Extending a lower bound as orbitals are added: one C≡C bond of ethynol with its C1–C2 bond stretched to 1.75 Å

Ethynol (C₂H₂O, SMILES C#CO, with its heavy atoms numbered from the left), with its C1–C2 bond stretched from 1.20 to 1.75 Å. It lies in the xy plane. We keep 6 electrons in 7 localized RHF/cc-pVDZ orbitals, and freeze the other 16. Filled in the mean field: 1 = σ(C1–C2), 2 = π(C1–C2), 3 = πz(C1–C2). Empty: 4 = πz*(C1–C2), 5 = π*(C1–C2), 6 = σ*(C1–C2), 7 = outer pz(C1). Outer orbitals lie beyond the valence shells.

Let a_p and b_p remove an up and a down electron from orbital p, and E_pq = a_p†a_q + b_p†b_q. Then H = Σ h_pq E_pq + ½ Σ (pq|rs) (E_pq E_rs − δ_qr E_ps) is defined by these rounded integrals, with h_pq = h_qp and (pq|rs) = (qp|rs) = (rs|pq). Any others are set to zero. That can drop small repulsion integrals, apart from their mean field, which we add to h. With that and the rounding, this H is only a model of the active space. Energies are in millihartree.
h11 = −2982, h22 = −2303, h33 = −2257, h44 = −2152, h55 = −2217, h66 = −2435, h77 = −1363, h16 = −13, h25 = −10, h34 = 31, h37 = 347, h47 = 100, h56 = −8
(11|11) = 597, (11|22) = 457, (11|33) = 420, (11|44) = 462, (11|55) = 440, (11|66) = 590, (11|77) = 365, (22|22) = 437, (22|33) = 344, (22|44) = 423, (22|55) = 401, (22|66) = 452, (22|77) = 304, (33|33) = 463, (33|44) = 349, (33|55) = 424, (33|66) = 471, (33|77) = 432, (44|44) = 514, (44|55) = 380, (44|66) = 458, (44|77) = 301, (55|55) = 483, (55|66) = 495, (55|77) = 398, (66|66) = 649, (66|77) = 431, (77|77) = 434
(12|12) = 63, (13|13) = 44, (14|14) = 43, (15|15) = 27, (16|16) = 152, (17|17) = 10, (23|23) = 11, (24|24) = 17, (25|25) = 126, (26|26) = 31, (34|34) = 84, (35|35) = 17, (36|36) = 31, (37|37) = 85, (45|45) = 13, (46|46) = 40, (47|47) = 38, (56|56) = 43, (57|57) = 10, (67|67) = 21
(11|16) = −29, (11|25) = −31, (11|34) = −25, (11|37) = −79, (11|47) = −26, (22|16) = −50, (22|25) = −63, (22|34) = −37, (22|37) = −50, (33|16) = 71, (33|25) = 66, (33|34) = 72, (33|37) = −98, (33|47) = −63, (44|16) = −84, (44|25) = −85, (44|34) = −73, (44|37) = −57, (44|47) = 15, (55|16) = 44, (55|25) = 47, (55|34) = 41, (55|37) = −99, (55|47) = −48, (66|16) = 34, (66|25) = 15, (66|34) = 18, (66|37) = −124, (66|47) = −55, (77|16) = 87, (77|25) = 80, (77|34) = 84, (77|37) = −96, (77|47) = −67
(12|15) = −10, (12|26) = −19, (12|56) = 43, (13|14) = −20, (13|17) = −9, (13|36) = 18, (13|46) = 34, (13|67) = −17, (14|36) = 19, (14|46) = −32, (14|67) = −7, (15|26) = 27, (15|56) = 6, (16|25) = 108, (16|34) = 87, (16|37) = −48, (16|47) = −51, (17|36) = −12, (17|46) = −8, (17|67) = 12, (23|35) = 8, (23|45) = 10, (24|35) = 8, (24|45) = −9, (25|34) = 84, (25|37) = −33, (25|47) = −46, (34|37) = −38, (34|47) = −45, (35|57) = −8, (36|67) = −22, (37|47) = 44, (46|67) = −10

We have numbered the empty orbitals roughly in order of falling occupation, from a preliminary diagonalization of the whole active space. We begin with orbitals 1 to 5, dropping every term of H that has another, and then bring back the others one at a time. H, E₀, the operators and the sums over orbitals always refer to the orbitals kept so far.

E₀ is the lowest energy of this finite-basis H for 6 electrons with total spin 0. ⟨H⟩ is linear in the moments γ_pq = ⟨E_pq⟩ and Γ(pq|rs) = ⟨E_pq E_rs⟩ − δ_qr γ_ps, the spin-free one- and two-electron reduced density matrices (RDMs). As H is real, we can take the state to be real, with γ_pq = γ_qp and Γ(pq|rs) = Γ(rs|pq) = Γ(qp|sr). Minimizing ⟨H⟩ over all values of the moments that meet a chosen set of necessary conditions is a semidefinite program, and gives a lower bound (the variational 2-RDM method, or bootstrap).

Our operators are the excitations E_pq, the triplet excitations M_pq = √6 b_p†a_q, the singlet pairs S_pq = b_q a_p + b_p a_q, the triplet pairs T_pq = √6 a_q a_p, the hole pairs S† and T†, and c_p = √2 a_p and c†. The square roots only clear fractions. Averaging a state over all directions of its spin leaves γ and Γ unchanged, so we always do so, for trial states too. Then γ and Γ determine the averages of our operators' products. Normal ordering gives
⟨E_pq†E_rs⟩ = δ_pr γ_qs + Γ(qp|rs)
⟨M_pq†M_rs⟩ = 3δ_pr γ_qs − Γ(qp|rs) − 2Γ(qs|rp)

The N-representability conditions that we impose are:
- Sum rules, two for the number of electrons and one for the total spin: Σ γ_pp = 6, Σ_r Γ(pq|rr) = 5γ_pq and Σ_r Γ(pr|rq) = −γ_pq.
- Box bounds: 0 ≤ γ_pp ≤ 2, 0 ≤ Γ(pp|qq) ≤ 4, and any other γ is within ±1 and Γ within ±2.
- ⟨A†A⟩ ≥ 0 for each single operator A above.
- The square O†O has ⟨O†O⟩ ≥ 0 for every real combination O of the operators in a chosen basis, so that their moment matrix ⟨A†B⟩ is positive semidefinite. It has a block for each type of operator, and the constant 1 counts as type E. Complete blocks give the P (S, T), Q (S†, T†) and G (E, M) conditions.

This H is small enough to diagonalize, so we do that first. To make a trial state, we take the main kets of the exact lowest state, and optimize and round their amplitudes. This trial state, which we don't normalize, gives an upper bound. In its kets, pq creates the singlet pair a_p†b_q† + a_q†b_p†, and pp creates a_p†b_p†.
ψ = 50|11 22 33⟩ − 13|11 22 34⟩ − 11|11 25 34⟩ − 11|11 33 55⟩ + 10|11 25 33⟩ − 8|11 22 44⟩ + 5|11 44 55⟩ − 4|11 24 35⟩ − 3|11 22 55⟩ − 2|11 25 44⟩ + 2|11 34 55⟩
Its energy is U ≈ −9040.582, and its correlation energy, counted from its first ket, is 102. The orbitals hold 2.00, 1.76, 1.74, 0.25 and 0.25 electrons. By the gap we mean U minus the lower bound, and by a gain or loss a rise or fall of the lower bound. We also solve with complete blocks beforehand, and use that bound and E₀ to judge our progress and decide when to stop.

We start with the operators that act only within orbitals {1} or {2, 3, 4, 5}:
Complete blocks: c, c†
Block E: all but E12, E13, E14, E15, E21, E31, E41 and E51
Block M: all but M12, M13, M14, M15, M21, M31, M41 and M51
Block S: all but S12, S13, S14 and S15
Block S†: all but S12†, S13†, S14† and S15†
Block T: all but T12, T13, T14 and T15
Block T†: all but T12†, T13†, T14† and T15†
The bound is then −9049.53.

At each step we look for single operators or small groups that would rule out the current minimizer, and shortlist them, mainly by cheap estimates that use ψ. We try each candidate by solving again, and keep the one that raises the bound most per operator. Those that we show or work through are picked afterwards: the winner, and a sample that favours large gains and violations. Choices are made before rounding, and ties or very near ties are broken arbitrarily. Gains, losses and computed bounds follow from the rounded gaps, so a very small gain or loss shows as zero. Moments, matrix entries, weights and other diagnostics are each rounded from unrounded values, so they can disagree in the last digits, or show as zero when small. Numbers are computed in floating point unless they are called proved. Proved bounds are rounded outwards, and the windows between them come from the printed numbers, as do percentages. By the minimizer we mean the optimal moments, taken near their analytic centre if they aren't unique.

We add nothing here, and accept this gap against the 8.95 that complete blocks would leave. We try removing each operator in turn, and drop 37 that add little. We keep these, with a gap of 9.20:
Block E: all but E11, E12, E13, E14, E15, E21, E31, E41 and E51
Block M: M22, M25, M33, M34, M43, M44, M52, M55
Block S: S22, S25, S33, S44, S55
Block S†: all but S12†, S13†, S14†, S15† and S24†
Block T†: T25†, T34†

The sum-of-squares certificate for the conditions that we chose, rounded to rational numbers and verified in exact arithmetic, proves E₀ ≥ −9049.78.

With the trial state, we have proved −9049.78 ≤ E₀ ≤ −9040.58, a window of 9.20, or 9.0% of ψ's correlation energy. Our earlier diagonalization gave E₀ ≈ −9041.67, so the lower bound is off by 8.11 and the upper by 1.09.

Now bring back orbital 6, σ*(C1–C2). That can lower E₀, so the last lower bound need not hold.

As before, we first diagonalize H, solve with complete blocks, and make a trial state:
ψ = 100|11 22 33⟩ − 28|11 22 34⟩ − 22|11 33 55⟩ + 21|11 25 33⟩ − 21|11 25 34⟩ − 16|11 22 44⟩ − 9|11 24 35⟩ − 9|22 33 66⟩ + 8|11 44 55⟩ + 6|12 33 56⟩ + 6|13 22 46⟩ + 4|11 34 55⟩ − 3|11 22 66⟩ − 3|11 25 44⟩ − 3|11 33 66⟩ − 3|16 22 34⟩ + 3|22 34 66⟩ + 3|25 34 66⟩ + 3|33 55 66⟩ − 2|13 46 55⟩ − 2|14 25 36⟩ + 2|15 26 34⟩ − 2|16 25 33⟩ + 2|16 34 55⟩ + 2|22 44 66⟩ − 2|25 33 66⟩ − 2|44 55 66⟩ − |12 44 56⟩ + |16 25 44⟩ + |24 35 66⟩
Its energy is U ≈ −9093.751, and its correlation energy, counted from its first ket, is 155. The orbitals hold 1.94, 1.75, 1.74, 0.26, 0.25 and 0.06 electrons.

With the basis that we have, the bound is −14502.

The dual solution is a certificate: it writes ⟨H⟩ as the bound plus nonnegative terms, such as weighted squares. A term's slack is its value in ψ, so the slacks add up to the gap and show where the bound, or ψ, falls short. In a tight certificate, an operator's square can therefore have a large weight only if the operator nearly annihilates ψ. A certificate's split into squares isn't unique, so squares that we quote in different places can come from different splits.

No operator in the basis acts on the new orbital yet. So for as long as box bounds account for over 30% of the gap, we try whole classes of operators that do, and keep the class that gains most per operator if it closes at least a fifth of the gap. The gap is 5408.
Slack in each block or other part of the certificate, leaving out any that rounds to zero: box bounds 5323, single operators 31, E 32, M 3, S 1, S† 16, T† 2.
Terms with most slack, taking at most one from each block: 216(2 + Γ(16|52)) has 454; 216(2 + Γ(16|25)) has 394; 174(2 + Γ(16|43)) has 364.
The off-diagonal moments that lower the minimizer's energy most, relative to ψ, are Γ(16|52) = −2 (0.10 in ψ; coefficient 216 in ⟨H⟩, counting every term with this moment), Γ(16|25) = −2 (−0.17 in ψ; coefficient 216 in ⟨H⟩) and Γ(16|43) = −2 (0.09 in ψ; coefficient 174 in ⟨H⟩).
add | gain
E16, E26, E36, E46, E56 | 2627
E16, E26, E36, E46, E56, E61, E62, E63, E64, E65, E66 | 3787
E61, E62, E63, E64, E65 | 2150
M16, M26, M36, M46, M56 | 1546
M16, M26, M36, M46, M56, M61, M62, M63, M64, M65, M66 | 2384
M61, M62, M63, M64, M65 | 897
S16, S26, S36, S46, S56, S66 | 1248
S16†, S26†, S36†, S46†, S56†, S66† | 1585
T16, T26, T36, T46, T56 | 2
T16†, T26†, T36†, T46†, T56† | 0
We keep E16, E26, E36, E46 and E56.

The gap is 2781.
Terms with most slack: 152(2 + Γ(16|16)) has 275; 106(2 − Γ(11|16)) has 211; 86(2 + Γ(12|65)) has 172.
Off the diagonal, the energy is lowered most by Γ(16|16) = −2 (−0.19 in ψ; coefficient 152 in ⟨H⟩), Γ(12|65) = −2 (−0.01 in ψ; coefficient 86 in ⟨H⟩) and Γ(12|56) = −2 (−0.10 in ψ; coefficient 86 in ⟨H⟩).
add | gain
E61, E62, E63, E64, E65 | 570
E61, E62, E63, E64, E65, E66 | 1160
M16, M26, M36, M46, M56 | 1036
M16, M26, M36, M46, M56, M61, M62, M63, M64, M65, M66 | 1795
M61, M62, M63, M64, M65 | 458
S16, S26, S36, S46, S56, S66 | 1328
S16†, S26†, S36†, S46†, S56†, S66† | 1571
T16, T26, T36, T46, T56 | 223
T16†, T26†, T36†, T46†, T56† | 15
We keep S16†, S26†, S36†, S46†, S56† and S66†.

The gap is 1210.
Off the diagonal, the energy is lowered most by Γ(12|65) = −2 (−0.01 in ψ; coefficient 86 in ⟨H⟩), Γ(12|56) = −2 (−0.10 in ψ; coefficient 86 in ⟨H⟩) and Γ(13|64) = −2 (−0.01 in ψ; coefficient 68 in ⟨H⟩).
add | gain
E61, E62, E63, E64, E65 | 121
E61, E62, E63, E64, E65, E66 | 265
M16, M26, M36, M46, M56 | 816
M16, M26, M36, M46, M56, M61, M62, M63, M64, M65, M66 | 921
M61, M62, M63, M64, M65 | 364
S16, S26, S36, S46, S56, S66 | 169
T16, T26, T36, T46, T56 | 63
T16†, T26†, T36†, T46†, T56† | 121
We keep M16, M26, M36, M46 and M56.

The gap is 394.
Terms with most slack: the square of S11† + 0.97 S66† + 0.39 S55† + 0.37 S44† + … with weight 31 has 111; 32(2 + Γ(12|65)) has 64.
Off the diagonal, the energy is lowered most by Γ(12|65) = −2 (−0.01 in ψ; coefficient 86 in ⟨H⟩), Γ(13|64) = −1.88 (−0.01 in ψ; coefficient 68 in ⟨H⟩), Γ(16|16) = −0.76 (−0.19 in ψ; coefficient 152 in ⟨H⟩) and Γ(16|25) = −0.56 (−0.17 in ψ; coefficient 216 in ⟨H⟩).
add | gain
E61, E62, E63, E64, E65 | 164
E61, E62, E63, E64, E65, E66 | 185
M61, M62, M63, M64, M65 | 96
M61, M62, M63, M64, M65, M66 | 105
S16, S26, S36, S46, S56, S66 | 55
T16, T26, T36, T46, T56 | 0
T16†, T26†, T36†, T46†, T56† | 125
We keep E61, E62, E63, E64 and E65.

The gap is 230.1.
Slack by part: box bounds 124, single operators 5, E 33, M 43, S† 25.
Terms with most slack: 23(2 − Γ(14|63)) has 46; 19(2 − Γ(15|62)) has 37; the square of M16 − 0.2 M25 + 0.18 M44 − 0.15 M52 + … with weight 98 has 31.
Off the diagonal, the energy is lowered most by Γ(12|65) = −2 (−0.01 in ψ; coefficient 86 in ⟨H⟩), Γ(13|64) = −2 (−0.01 in ψ; coefficient 68 in ⟨H⟩), Γ(16|16) = −0.45 (−0.19 in ψ; coefficient 152 in ⟨H⟩) and Γ(16|25) = −0.33 (−0.17 in ψ; coefficient 216 in ⟨H⟩).
add | gain
E66 | 21.5
M61, M62, M63, M64, M65 | 8.9
M61, M62, M63, M64, M65, M66 | 9.3
S16, S26, S36, S46, S56, S66 | 4.0
T16, T26, T36, T46, T56 | 0.2
T16†, T26†, T36†, T46†, T56† | 123.8
We keep T16†, T26†, T36†, T46† and T56†.

In tables, O combines the new operators, and perhaps some already in the basis, so that its square has a negative average at the minimizer.

Step 1. The gap is 106.3. We try 29 candidates, and show 8.
Slack by part: single operators 1, E 33, M 43, S† 25, T† 4.
Terms with most slack: the square of M16 − 0.2 M25 + 0.18 M44 − 0.15 M52 + … with weight 99 has 31; the square of E16 + 0.68 E25 + 0.6 E34 + 0.43 E61 + … with weight 141 has 22.
Off the diagonal, the energy is lowered most by Γ(16|16) = −0.45 (−0.19 in ψ; coefficient 152 in ⟨H⟩), Γ(16|25) = −0.33 (−0.17 in ψ; coefficient 216 in ⟨H⟩) and Γ(16|34) = −0.36 (−0.20 in ψ; coefficient 174 in ⟨H⟩).
add | O | ⟨O†O⟩ | in ψ | gain
E11 | E25 − 0.8 E11 + 0.5 E33 + 0.5 E55 + 0.4 E52 | −0.43 | 0.17 | 21.3
E13 | E13 + 0.9 E64 | −0.34 | 0.12 | 14.1
E66 | E66 − 0.9 E44 + 0.8 E25 + 0.4 E52 | −0.46 | 0.36 | 21.3
M61 | M16 + 0.8 M25 − 0.4 M52 − 0.4 M61 − 0.3 M43 | −0.68 | 0.73 | 7.5
M66 | M66 + 0.5 M56 | −0.27 | 0.14 | 0.4
S66 | S55 + 0.9 S66 + 0.8 S25 | −0.85 | 0.12 | 2.6
S13† | S13† + 0.4 S46† | −0.20 | 0.12 | 5.5
T14† | T14† + 0.6 T36† | −0.27 | 0.17 | 2.3
We keep E11, which counts the electrons in σ(C1–C2).

Step 2. The gap is 85.0. We try 29 candidates, and show 8.
add | O | ⟨O†O⟩ | in ψ | gain
E12 | E12 + 0.8 E65 | −0.23 | 0.057 | 15.4
E13 | E13 + 0.8 E64 + 0.4 E63 | −0.29 | 0.069 | 13.3
E14 | E14 − 0.7 E46 − 0.6 E64 | −0.25 | 0.10 | 2.7
M61 | M34 + 0.9 M25 − 0.3 M43 − 0.3 M52 − 0.3 M61 | −0.44 | 0.32 | 6.0
M63 | M36 − 0.7 M46 − 0.2 M63 | −0.16 | 0.24 | 0.7
M64 | M36 − 0.9 M46 + 0.7 M64 | −0.75 | 0.45 | 1.5
S66 | S44 + 0.8 S66 + 0.3 S33 | −0.52 | 0.069 | 5.0
S12† | S12† + 0.4 S56† | −0.26 | 0.12 | 4.4
We keep E12, which moves an electron from π(C1–C2) to σ(C1–C2). Since E12 puts an electron into the nearly full σ(C1–C2), it nearly annihilates ψ, and its square averages to only 0.062 there. The new certificate has E12 in the square of E12 + 0.79 E65 + 0.22 E56 − 0.16 E62 + …, with weight 87, and its cross terms with E12 supply −28 of the coefficient −38 of Γ(12|26) in ⟨H⟩.

Step 3. The gap is 69.6. We try 29 candidates, and show 8.
Terms with most slack: the square of M16 + 0.23 M44 − 0.15 M34 − 0.14 M52 + … with weight 99 has 17; the square of S16† − 0.96 S11† + 0.53 S34† − 0.51 S22† + … with weight 25 has 13.
(a) The minimizer has Γ(14|36) = −0.31 (−0.05 in ψ; coefficient 38 in ⟨H⟩) and Γ(16|16) = −0.36 (−0.19 in ψ; coefficient 152 in ⟨H⟩). For A = M16, B = M43, C = M61 and D = M52,
⟨A†A⟩ = 3γ66 − 2Γ(11|66) − Γ(16|61) = 0.32
⟨A†B⟩ = −2Γ(14|36) − Γ(16|34) = 0.90, ⟨B†B⟩ = 3γ33 − 2Γ(33|44) − Γ(34|43) = 4.30
⟨A†C⟩ = −3Γ(16|16) = 1.07, ⟨B†C⟩ = −2Γ(13|46) − Γ(16|43) = 0.29, ⟨C†C⟩ = 3γ11 − 2Γ(11|66) − Γ(16|61) = 5.57
⟨A†D⟩ = −2Γ(15|26) − Γ(16|25) = 0.73, ⟨B†D⟩ = −2Γ(23|45) − Γ(25|43) = 0.17, ⟨C†D⟩ = −2Γ(12|56) − Γ(16|52) = 0.22, ⟨D†D⟩ = 3γ22 − 2Γ(22|55) − Γ(25|52) = 4.70
So O = A − 0.2B − 0.2C − 0.1D has ⟨O†O⟩ = −0.13, against 0.17 in ψ.
Adding M61 gains 7.8.
(b) The minimizer has Γ(13|46) = −0.21 (−0.09 in ψ; coefficient 68 in ⟨H⟩), Γ(13|36) = −0.25 (−0.05 in ψ; coefficient 36 in ⟨H⟩), γ33 = 1.66 (1.74 in ψ), γ34 = −0.39, γ44 = 0.32, Γ(13|31) = −1.59, Γ(36|63) = −0.08, Γ(36|64) = −0.05 and Γ(46|64) = −0.04. For O = E13 + 0.8 E64 + 0.3 E63,
⟨O†O⟩ = [γ33 + Γ(13|31)] + 0.64[γ44 + Γ(46|64)] + 0.09[γ33 + Γ(36|63)] + 1.6Γ(13|46) + 0.6Γ(13|36) + 0.48[γ34 + Γ(36|64)] = 0.07 + 0.18 + 0.14 − 0.34 − 0.15 − 0.21 = −0.31, against 0.024 in ψ.
Adding E13 gains 15.2.
Gains from other candidates: M41 → 1.0; M66 → 2.9; S16 → 1.6; S66 → 4.5; S13† → 7.0; T16 and T34 → 0.1.
We keep E13, which moves an electron from πz(C1–C2) to σ(C1–C2). Since E13 puts an electron into the nearly full σ(C1–C2), it nearly annihilates ψ, and its square averages to only 0.066 there. The new certificate has E13 in the square of E13 + 0.77 E64 + 0.3 E63 + 0.23 E46 + …, with weight 77, and its cross terms with E13 supply 35 of the coefficient 68 of Γ(13|64) in ⟨H⟩.

Steps 4 to 7, showing only what we keep:
step | gap | add | O | ⟨O†O⟩ | in ψ | gain
4 | 54.4 | M61 | M16 + 0.5 M25 − 0.2 M43 − 0.2 M52 − 0.2 M61 | −0.27 | 0.10 | 9.9
5 | 44.5 | E14 | E14 − 0.8 E46 | −0.17 | 0.053 | 8.2
6 | 36.3 | E15 | E15 + 0.7 E26 + 0.2 E62 | −0.15 | 0.053 | 6.3
7 | 30.0 | E41 | E14 − 0.2 E64 + 0.1 E41 | −0.023 | 0.022 | 2.3

With 33 operators added, the gap is 27.74. We stop here, and accept this gap against the 17.06 that complete blocks would leave. We try removing each operator in turn, and drop 19 that add little. We keep these, with a gap of 29.37:
Block E: all but E21, E31, E51 and E66
Block M: M16, M25, M34, M43, M52, M61
Block S: S22, S33, S44, S55
Block S†: S11†, S22†, S23†, S25†, S33†, S34†, S35†, S44†, S55†, S66†
Block T†: T16†, T25†, T34†

The sum-of-squares certificate for the conditions that we chose, rounded to rational numbers and verified in exact arithmetic, proves E₀ ≥ −9123.13.

With the trial state, we have proved −9123.13 ≤ E₀ ≤ −9093.75, a window of 29.38, or 19% of ψ's correlation energy. Our earlier diagonalization gave E₀ ≈ −9097.70, so the lower bound is off by 25.43 and the upper by 3.95.

Now bring back orbital 7, outer pz(C1).

As before, we first diagonalize H, solve with complete blocks, and make a trial state:
ψ = 100|11 22 33⟩ − 27|11 22 34⟩ − 21|11 33 55⟩ + 20|11 25 33⟩ − 20|11 25 34⟩ − 16|11 22 44⟩ − 9|11 24 35⟩ − 9|22 33 66⟩ + 7|11 44 55⟩ + 6|12 33 56⟩ + 6|13 22 46⟩ + 4|11 34 55⟩ − 3|11 22 37⟩ + 3|11 22 47⟩ − 3|11 22 66⟩ − 3|11 22 77⟩ − 3|11 25 44⟩ − 3|11 33 66⟩ − 3|16 22 34⟩ + 3|22 34 66⟩ + 3|25 34 66⟩ + 3|33 55 66⟩ − 2|13 46 55⟩ − 2|14 25 36⟩ + 2|15 26 34⟩ − 2|16 25 33⟩ + 2|16 34 55⟩ + 2|22 44 66⟩ − 2|25 33 66⟩ − |12 44 56⟩ + |16 22 37⟩ + |16 25 44⟩ + |24 35 66⟩
Its energy is U ≈ −9097.096, and its correlation energy, counted from its first ket, is 158. The orbitals hold 1.94, 1.77, 1.74, 0.25, 0.23, 0.06 and 0.00 electrons, each rounded separately.

With the basis that we have, the bound is −14638.

The gap is 5541.
Slack by part: box bounds 5450, single operators 4, E 65, M 9, S† 13.
Off the diagonal, the energy is lowered most by Γ(37|66) = 2 (0.00 in ψ; coefficient −248 in ⟨H⟩), Γ(33|37) = 2 (−0.04 in ψ; coefficient −196 in ⟨H⟩) and Γ(37|55) = 2 (0.00 in ψ; coefficient −198 in ⟨H⟩).
add | gain
E17, E27, E37, E47, E57, E67 | 3938
E17, E27, E37, E47, E57, E67, E71, E72, E73, E74, E75, E76, E77 | 5496
E71, E72, E73, E74, E75, E76 | 3766
M17, M27, M37, M47, M57, M67 | 1559
M17, M27, M37, M47, M57, M67, M71, M72, M73, M74, M75, M76, M77 | 2438
M71, M72, M73, M74, M75, M76 | 906
S17, S27, S37, S47, S57, S67, S77 | 1694
S17†, S27†, S37†, S47†, S57†, S67†, S77† | 1806
T17, T27, T37, T47, T57, T67 | 79
T17†, T27†, T37†, T47†, T57†, T67† | 165
We keep E17, E27, E37, E47, E57 and E67.

The gap is 1603.
Slack by part: box bounds 1397, single operators 6, E 194, M 2, S† 4.
Terms with most slack: 88(2 + Γ(37|47)) has 177; 85(2 + Γ(37|37)) has 167; 80(2 − Γ(25|66)) has 160.
Off the diagonal, the energy is lowered most by Γ(37|66) = 1.98 (0.00 in ψ; coefficient −248 in ⟨H⟩), Γ(16|77) = −2 (0.00 in ψ; coefficient 174 in ⟨H⟩), Γ(34|77) = −2 (0.00 in ψ; coefficient 168 in ⟨H⟩) and Γ(25|77) = −2 (0.00 in ψ; coefficient 160 in ⟨H⟩).
add | gain
E71, E72, E73, E74, E75, E76 | 858
E71, E72, E73, E74, E75, E76, E77 | 1558
M17, M27, M37, M47, M57, M67 | 636
M17, M27, M37, M47, M57, M67, M71, M72, M73, M74, M75, M76, M77 | 1348
M71, M72, M73, M74, M75, M76 | 319
S17, S27, S37, S47, S57, S67, S77 | 1062
S17†, S27†, S37†, S47†, S57†, S67†, S77† | 985
T17, T27, T37, T47, T57, T67 | 563
T17†, T27†, T37†, T47†, T57†, T67† | 111
We keep E71, E72, E73, E74, E75, E76 and E77.

Step 1. The gap is 44.9. We try 30 candidates, and show 9.
Slack by part: single operators 3.8, E 33.3, M 1.0, S† 5.3, T† 1.5.
Terms with most slack: the square of E16 − 0.93 E37 + 0.69 E25 + 1.32 + … with weight 141 has 12; the square of S11† + 0.42 S22† + 0.31 S33† − 0.26 S34† + … with weight 36 has 3.4.
Off the diagonal, the energy is lowered most by Γ(25|34) = −0.49 (−0.42 in ψ; coefficient 168 in ⟨H⟩), Γ(37|37) = −0.17 (−0.04 in ψ; coefficient 85 in ⟨H⟩), Γ(11|34) = −0.56 (−0.76 in ψ; coefficient −50 in ⟨H⟩) and Γ(22|34) = −0.55 (−0.69 in ψ; coefficient −74 in ⟨H⟩).
add | O | ⟨O†O⟩ | in ψ | gain
E21 | E56 − 0.8 E15 + 0.5 E21 | −0.061 | 0.030 | 1.7
E31 | E17 − 0.4 E31 | −0.057 | 0.043 | 2.6
E51 | E15 + 0.5 E26 + 0.2 E51 + 0.1 E62 | −0.040 | 0.073 | 2.1
M26 | M26 + 0.7 M34 − 0.6 M25 | −0.30 | 0.12 | 0.0
M37 | M37 − 0.6 M16 − 0.5 M25 + 0.2 M52 + 0.2 M61 | −0.24 | 0.16 | 2.4
S25 | S44 − 0.8 S25 + 0.2 S22 + 0.2 S33 | −0.10 | 0.051 | 0.4
S56 | S56 − 0.8 S55 − 0.2 S22 | −0.19 | 0.047 | 0.0
S77 | S77 + 0.8 S44 + 0.3 S33 | −0.26 | 0.062 | 1.6
S77† | S33† + 0.4 S11† + 0.2 S44† + 0.1 S66† + 0.1 S77† | −0.033 | 0.046 | 0.8
We keep E31, which moves an electron from σ(C1–C2) to πz(C1–C2).

Step 2. The gap is 42.3. We try 30 candidates, and show 8.
add | O | ⟨O†O⟩ | in ψ | gain
E51 | E15 + 0.1 E51 + 0.1 E62 | −0.027 | 0.033 | 2.4
M26 | M26 + 0.6 M34 − 0.5 M25 | −0.084 | 0.10 | 0.1
M37 | M37 − 0.7 M25 + 0.5 M34 + 0.1 M52 | −0.19 | 0.025 | 2.4
M55 | M16 + 0.7 M34 + 0.4 M55 − 0.3 M52 − 0.2 M43 − 0.15 M61 | −0.044 | 0.087 | 0.4
S13, S46 | S46 + 0.2 S13 | −0.040 | 0.012 | 0.2
S66 | S44 + 0.9 S66 + 0.3 S33 | −0.26 | 0.074 | 0.8
S77 | S77 + 0.8 S44 + 0.3 S33 | −0.25 | 0.062 | 1.8
S16† | S16† − 0.7 S22† + 0.4 S33† − 0.1 S55† | −0.076 | 0.067 | 0.7
We keep E51, which moves an electron from σ(C1–C2) to π*(C1–C2). The new certificate has E51 in the square of E26 + 0.94 E15 − 0.58 E12 + 0.1 E51 + …, with weight 53, and its cross terms with E51 supply 10 of the coefficient 27 of Γ(15|15) in ⟨H⟩.

Steps 3 and 4, showing only what we keep:
step | gap | add | O | ⟨O†O⟩ | in ψ | gain
3 | 39.9 | M37 | M37 − 0.8 M25 + 0.5 M34 + 0.2 M52 | −0.23 | 0.057 | 2.4
4 | 37.5 | M73 | M37 − 0.1 M73 | −0.048 | 0.036 | 2.3

With 17 operators added, the gap is 35.2. We stop here, and accept this gap against the 20.48 that complete blocks would leave. We try removing each operator in turn, and drop E72 and S22, which add little. The gap is then 35.6.

The sum-of-squares certificate for the conditions that we chose, rounded to rational numbers and verified in exact arithmetic, proves E₀ ≥ −9132.7. These are some of its main squares:
weight | operator | slack
313 | E37 + 0.2 E22 − 0.17 E16 − 0.77 + … | 3.1
272 | E16 + 0.36 E25 − 0.33 E44 + 0.56 + … | 5.3
119 | E12 + 0.56 E65 + 0.24 E56 − 0.16 E26 + … | 0.9
107 | E77 + 0.87 E33 + 0.79 E55 − 2.76 + … | 1.3
31 | M16 + 0.35 M34 + 0.34 M25 − 0.18 M52 + … | 0.5

With the trial state, we have proved −9132.7 ≤ E₀ ≤ −9097.0, a window of 35.7, or 23% of ψ's correlation energy. Our earlier diagonalization gave E₀ ≈ −9103.2, so the lower bound is off by 29.5 and the upper by 6.2.

Here is a summary, with the gaps that complete blocks would leave, alone and with the T1 and T2 conditions (⟨O†O + OO†⟩ ≥ 0 for every cubic O):
orbitals | operators kept | gap | with P, Q and G | with T1 and T2 too
5 | 42 | 9.20 | 8.95 | 3.52
6 | 56 | 29.37 | 17.06 | 6.53
7 | 71 | 35.6 | 20.48 | 8.12